Spin conditions in density-matrix bounds: AlP at 3.8 Å, (8e, 8o)

The bond is stretched from 2.21 to 3.8 Å. H is the Coulomb Hamiltonian of 8 electrons in the 8 natural orbitals of a CASSCF/cc-pVTZ solution, averaged equally over ³A₂ and ¹A₂, with 10 inner orbitals (6 a₁, 2 b₁, 2 b₂) kept full. This finite model is defined by its integrals in double precision, and its lower bounds say nothing about the continuum.

Orbitals (C2v labels; main atomic weights):
1 (a₁): P 3sσ
2 (a₁): Al 3sσ
3 (a₁): σ; P 3p 60%, Al 3p 38%
4 (b₁), 5 (b₂): P 3pπ
6 (a₁): σ*; Al 3p 59%, P 3p 37%
7 (b₁), 8 (b₂): Al 3pπ

The determinant Φ with occupations |22211000⟩ and unpaired spins up lies at −582.5524 hartree. E is H's lowest triplet eigenvalue, in millihartree (mEh) from there, and −E will be called the correlation energy. How much does each way of imposing the spin tighten the lower bound, and can the bounds order the triplet and the singlet of this H?

Energy bounds are rounded outwards (lower ones down, upper ones up). The gaps and percentages that follow come from the printed numbers.

⟨H⟩ is linear in the one- and two-electron density matrices (the moments), so its minimum under conditions that every state obeys is a lower bound, here certified in interval arithmetic. The minimizing moments are called the optimum. With annihilators a, occupations n = a†a and their total N, ⟨B†B⟩ ≥ 0 for any linear combination B of monomials aa (D), a†a† (Q) or a†a (G). For aaa (T1) or a†aa (T2), the three-electron terms cancel in ⟨B†B + BB†⟩ ≥ 0. T2′ is ⟨B†B + CC†⟩ ≥ 0, where C is of type a†aa and B adds single annihilators to it.

Full CI (584 ³A₂ functions) gives a state Ψ with the leading weights |22211000⟩ 0.741, |22111100⟩ 0.102, |22011200⟩ 0.098, |20211020⟩ 0.014, |20211002⟩ 0.014, |21111020⟩ 0.0055 and occupations 1.999, 1.905, 1.667, 1.000, 1.000, 0.326, 0.052, 0.052. Ψ proves E ≤ −73.613 and is numerically exact, so a lower bound's gap to that is its own slack. The lowest singlet (¹A₂, led by |22211000⟩ 0.842, |22011200⟩ 0.098) is at most −21.103, the lowest quintet (⁵A₂, led by |22111100⟩ 0.934, |20111120⟩ 0.020) is at most −42.8 and the lowest septet (⁷B₂, led by |21111110⟩ 0.998, |11211110⟩ 0.0014) is at most 101.4.

With only ⟨X(N − 8)⟩ = 0, for X = 1 or a†a, every spin is admitted. ⟨X(S_z − 1)⟩ = 0 admits every S ≥ 1. ⟨S²⟩ = 2 on spin-averaged moments admits mixtures, such as 2/3 singlet and 1/3 quintet (2/3×0 + 1/3×6 = 2). Those trial states give 2/3×(−21.103) + 1/3×(−42.8) ≈ −28.3, which is above E, so this mixture does no harm. One can also fix ⟨S²⟩ together with any S_z of the triplet. In the top component, S_z = 1, which is Ψ's and has 5 ↑ and 3 ↓ electrons, ⟨S₋S₊⟩ = 2 − 1×2 = 0, so ⟨XS₊⟩ = 0 as well.

Lower bounds on E, with gaps over the correlation energy (– was not run):
imposed | moments | DQG | DQG+T1 | DQG+T1+T2′ | seconds | ⟨S²⟩ at DQG
no spin | 352 | −85.33 (16%) | −80.83 (9.8%) | −74.151 (0.73%) | 0.2/0.3/2.1 | 1.67
S², averaged | 352 | −85.09 (16%) | −80.34 (9.1%) | −74.149 (0.73%) | 0.09/0.2/1.4 | 2.00
S_z = 1 alone | 876 | −79.48 (8.0%) | −76.78 (4.3%) | – | 0.6/1.5 | 2.06
S², S_z = 0 | 876 | −84.74 (15%) | −79.44 (7.9%) | – | 0.7/1.5 | 2.00
S², S_z = 1, S₊ | 876 | −79.28 (7.7%) | −76.65 (4.1%) | −73.670 (0.077%) | 0.7/1.4/8.5 | 2.00

The top component closes 51% of the averaged DQG gap.

With S_z = 1 alone, the DQG optimum breaks ⟨XS₊⟩ = 0 for X = a†₄↓a₄↑.
term of XS₊ | Ψ | that optimum
a†₁↑a†₄↓a₄↑a₁↓ | 0.000 | 0.000
a†₂↑a†₄↓a₄↑a₂↓ | −0.002 | −0.004
a†₃↑a†₄↓a₄↑a₃↓ | −0.025 | −0.021
n₄↓ − n₄↑n₄↓ | 0.027 | 0.040
a†₄↓a†₅↑a₅↓a₄↑ | 0.027 | 0.040
a†₄↓a†₆↑a₆↓a₄↑ | −0.029 | −0.019
a†₄↓a†₇↑a₇↓a₄↑ | 0.000 | −0.003
a†₄↓a†₈↑a₈↓a₄↑ | 0.000 | −0.003
sum | −0.002 (0 before rounding) | 0.030

Even in the top component, the DQG optimum violates T1, for example on orbitals 2 [Al 3sσ], 3 [σ] and 6 [σ*]. Take B₁ = a₃↓a₃↑a₂↓ and B₂ = a₆↑a₃↓a₂↓ (braces are anticommutators).
rounded mean of | Ψ | DQG
{B₁†, B₁} = n₂↓n₃↑n₃↓ + (1−n₂↓)(1−n₃↑)(1−n₃↓) = 1 − n₂↓ − n₃↑ − n₃↓ + n₂↓n₃↑ + n₂↓n₃↓ + n₃↑n₃↓ | 0.747 | 0.744
{B₂†, B₂} = n₂↓n₃↓n₆↑ + (1−n₂↓)(1−n₃↓)(1−n₆↑) | 0.025 | 0.016
{B₁†, B₂} = −[n₂↓n₃↓ − (1−n₂↓)(1−n₃↓)]a†₃↑a₆↑ = (1 − n₂↓ − n₃↓)a†₃↑a₆↑ | −0.127 | −0.134
In the last column the cross term's size exceeds the Cauchy–Schwarz limit √(0.744×0.016) = 0.109. For B = B₁ + 5B₂, ⟨B†B + BB†⟩ = 0.744 + 25×0.016 − 10×0.134 = −0.196, against 0.102 in Ψ. Alone, this 2×2 block gives E ≥ −79.24, closing 0.7% of the gap.

There too, the DQG optimum violates T2, for example on orbitals 2 [Al 3sσ] and 6 [σ*]. For B = a†₂↑a₆↑a₂↓, {B†, B} = (1−n₂↑)n₂↓n₆↑ + n₂↑(1−n₂↓)(1−n₆↑) = n₂↑ − n₂↑n₂↓ − n₂↑n₆↑ + n₂↓n₆↑ has the mean 0.007 in Ψ, but −0.006 in that optimum. Alone, this inequality gives E ≥ −79.21, closing 1.2% of the gap.

With averaged moments, the DQG optimum violates T1, for example on orbitals 3 [σ] and 4 [P 3pπ]. For B = a₄↓a₄↑a₃↑, {B†, B} = n₃↑n₄↑n₄↓ + (1−n₃↑)(1−n₄↑)(1−n₄↓) = 1 − n₃↑ − n₄↑ − n₄↓ + n₃↑n₄↑ + n₃↑n₄↓ + n₄↑n₄↓ has the rounded mean 0.000 in the averaged Ψ, but −0.009 in that optimum.

The singlet is bounded with averaged moments and ⟨S²⟩ = 0. With the top component's bounds and the two trial energies, that encloses its height above the triplet.
conditions | singlet ≥ | at least | at most
DQG | −32.77 | −32.77 − (−73.613) = 40.843 | −21.103 − (−79.28) = 58.177
DQG+T1 | −28.13 | −28.13 − (−73.613) = 45.483 | −21.103 − (−76.65) = 55.547
DQG+T1+T2′ | −21.514 | −21.514 − (−73.613) = 52.099 | −21.103 − (−73.670) = 52.567
DQG proves that the triplet is the lower of the two in these orbitals, and the last rung pins the splitting to a width of 0.468, or 0.89% of the trial energies' difference.